Freezing one spin at a time: a lower bound for a C₁₄H₁₄ dianion with one hexagon in the Hubbard model

The neutral parent is C₁₄H₁₄, with the SMILES [CH2]C(=C)C1=C([CH2])C(=C)C=CC1=CC=C. Its 14 carbons, numbered in that order, have one π orbital each, and the 14 bonds are 1–2–3, 4–5–6, 7–8, 9–10–11–12–13–14, 2–4, 4–11, 5–7 and 7–9. The Hamiltonian is H = −t Σ hᵢⱼ + U Σ nᵢ↑nᵢ↓, where hᵢⱼ = Σσ (c†ᵢσ cⱼσ + h.c.) hops along a bond. Here t = 1 and U = 4, so energies are in units of t.

We bound E₀, the lowest energy of this finite lattice model with 16 π electrons, from below using only 14×14 matrices.

Bounds are rounded outwards (lower ones down, upper ones up), unless marked “about”. Gaps and percentages come from the printed numbers.

The Hückel levels are ±2.385, ±1.732, ±1.659, ±1.192, ±1, ±0.367 and 0 (twice), so 16 free electrons close a shell below a gap of 0.367. Minimizing the one-body part and the interaction separately gives about −8.67. From above, the best determinant found, which breaks spin symmetry with |n↑ − n↓| up to 0.88, gives −0.120 and a matrix-product state of bond dimension 200 gives E₀ ≤ −1.886, a correlation energy of 1.766.

Every multiplet has a state with eight electrons of each spin. Write H = H↑ + H↓, where H↑ has the up spins' one-body terms and half of the interaction. The down electrons don't move in H↑ (a Falicov–Kimball model), so its minimum is found by freezing them on eight atoms, raising those by 2, and filling the lowest eight levels. H↓ has the same minimum. There are 3,003 patterns, in 2,211 symmetry classes, and all were bounded in interval arithmetic in 0.2 s. These are the lowest eight and the highest two. A bond is cut if just one of its ends holds a frozen electron.

frozen on | equivalent patterns | bonds cut | moving electrons there | energy ≥
{2, 5, 7, 8, 9, 10, 11, 13} | 1 | 9 | 2.74 | −1.8479
{2, 4, 5, 7, 8, 9, 11, 13} | 1 | 8 | 2.70 | −1.8471
{2, 5, 7, 8, 9, 11, 12, 13} | 1 | 9 | 2.73 | −1.7912
{2, 4, 5, 8, 9, 10, 11, 13} | 1 | 9 | 2.74 | −1.7669
{2, 5, 6, 7, 9, 10, 11, 13} | 1 | 9 | 2.74 | −1.7629
{2, 4, 5, 6, 7, 10, 11, 13} | 1 | 8 | 2.72 | −1.7584
{2, 5, 7, 8, 9, 11, 13, 14} | 1 | 10 | 2.78 | −1.7217
{2, 5, 8, 9, 10, 11, 12, 13} | 1 | 10 | 2.78 | −1.7156
{1, 3, 4, 6, 8, 9, 12, 14} | 1 | 12 | 3.22 | −0.2749
{1, 3, 4, 6, 8, 10, 12, 14} | 1 | 12 | 3.24 | −0.2678

With {2, 5, 7, 8, 9, 10, 11, 13} frozen, the filled levels are −1.411, −0.883, −0.626, −0.286, 0 (twice), 0.323 and 1.036, and the next is 2.087. Before rounding, the filled levels add up to the table's first energy, so E₀ ≥ 2×(−1.8479) = −3.6958. That closes 73% of the distance from −8.67 to the upper bound and leaves 102% of the correlation energy.

Nothing yet makes the frozen and the moving electrons share one density, as the two spins do at Sᶻ = 0 in any multiplet. Adding Σ wᵢ(nᵢ↑ − nᵢ↓) to H↑ and subtracting it from H↓ leaves H unchanged, and keeps the halves mirror images. A moving electron now pays wᵢ and a frozen one −wᵢ. The table gives mean densities per spin and atom for the pattern above, each rounded on its own, and tuned values of w, with w₁ = 0.

equivalent atoms | frozen | moving | trial state | w
1, 3 | 0 | 0.91 | 0.53 | 0
2 | 1 | 0.24 | 0.55 | −0.22
4 | 0 | 0.81 | 0.62 | −0.14
5 | 1 | 0.28 | 0.58 | −0.2
6 | 0 | 0.91 | 0.59 | −0.03
7 | 1 | 0.52 | 0.58 | −0.2
8 | 1 | 0.27 | 0.57 | 0
9 | 1 | 0.38 | 0.57 | −0.14
10 | 1 | 0.53 | 0.58 | −0.14
11 | 1 | 0.32 | 0.58 | −0.19
12 | 0 | 0.84 | 0.60 | −0.09
13 | 1 | 0.21 | 0.55 | −0.17
14 | 0 | 0.89 | 0.56 | −0.04

lowest patterns now | bonds cut | filled levels' sum ≥ | Σw over the pattern | energy ≥
{1, 4, 5, 6, 7, 8, 10, 12} | 8 | −2.1177 | −0.8 | −1.3177
{1, 4, 6, 7, 8, 9, 10, 12} | 9 | −2.0549 | −0.74 | −1.3149
{1, 3, 4, 5, 7, 9, 10, 12} | 9 | −2.2234 | −0.91 | −1.3134
{1, 4, 5, 6, 8, 9, 10, 12} | 9 | −2.0530 | −0.74 | −1.3130
{1, 2, 4, 6, 7, 8, 10, 12} | 10 | −2.1313 | −0.82 | −1.3113
{1, 2, 4, 5, 6, 8, 10, 12} | 8 | −2.1300 | −0.82 | −1.3100

So E₀ ≥ 2×(−1.3177) = −2.6354, and the gap shrinks by 59%, to 42% of the correlation energy. For other U and electron numbers N the same steps give:

U | N | a lowest pattern at w = 0 | bonds cut | E₀ ≥ | with tuned w | E₀ ≤ (determinant)
−4 | 16 | {1, 3, 4, 6, 7, 10, 12, 14} | 14 | −41.120 | −40.631 | −38.446
0.5 | 16 | {2, 5, 7, 8, 9, 10, 11, 13} | 9 | −14.734 | −14.431 | −14.325
2 | 16 | {2, 5, 7, 8, 9, 10, 11, 13} | 9 | −9.566 | −8.736 | −7.576
8 | 16 | {2, 4, 5, 7, 8, 9, 11, 13} | 8 | 6.157 | 7.280 | 10.510
16 | 16 | {2, 4, 5, 7, 8, 9, 11, 13} | 8 | 23.522 | 24.332 | 27.560
4 | 14 | {1, 3, 5, 8, 9, 11, 13} | 13 | −8.889 | −8.889 | −6.446
4 | 18 | {2, 4, 5, 7, 9, 10, 11, 12, 13} | 5 | 2.634 | 4.353 | 6.702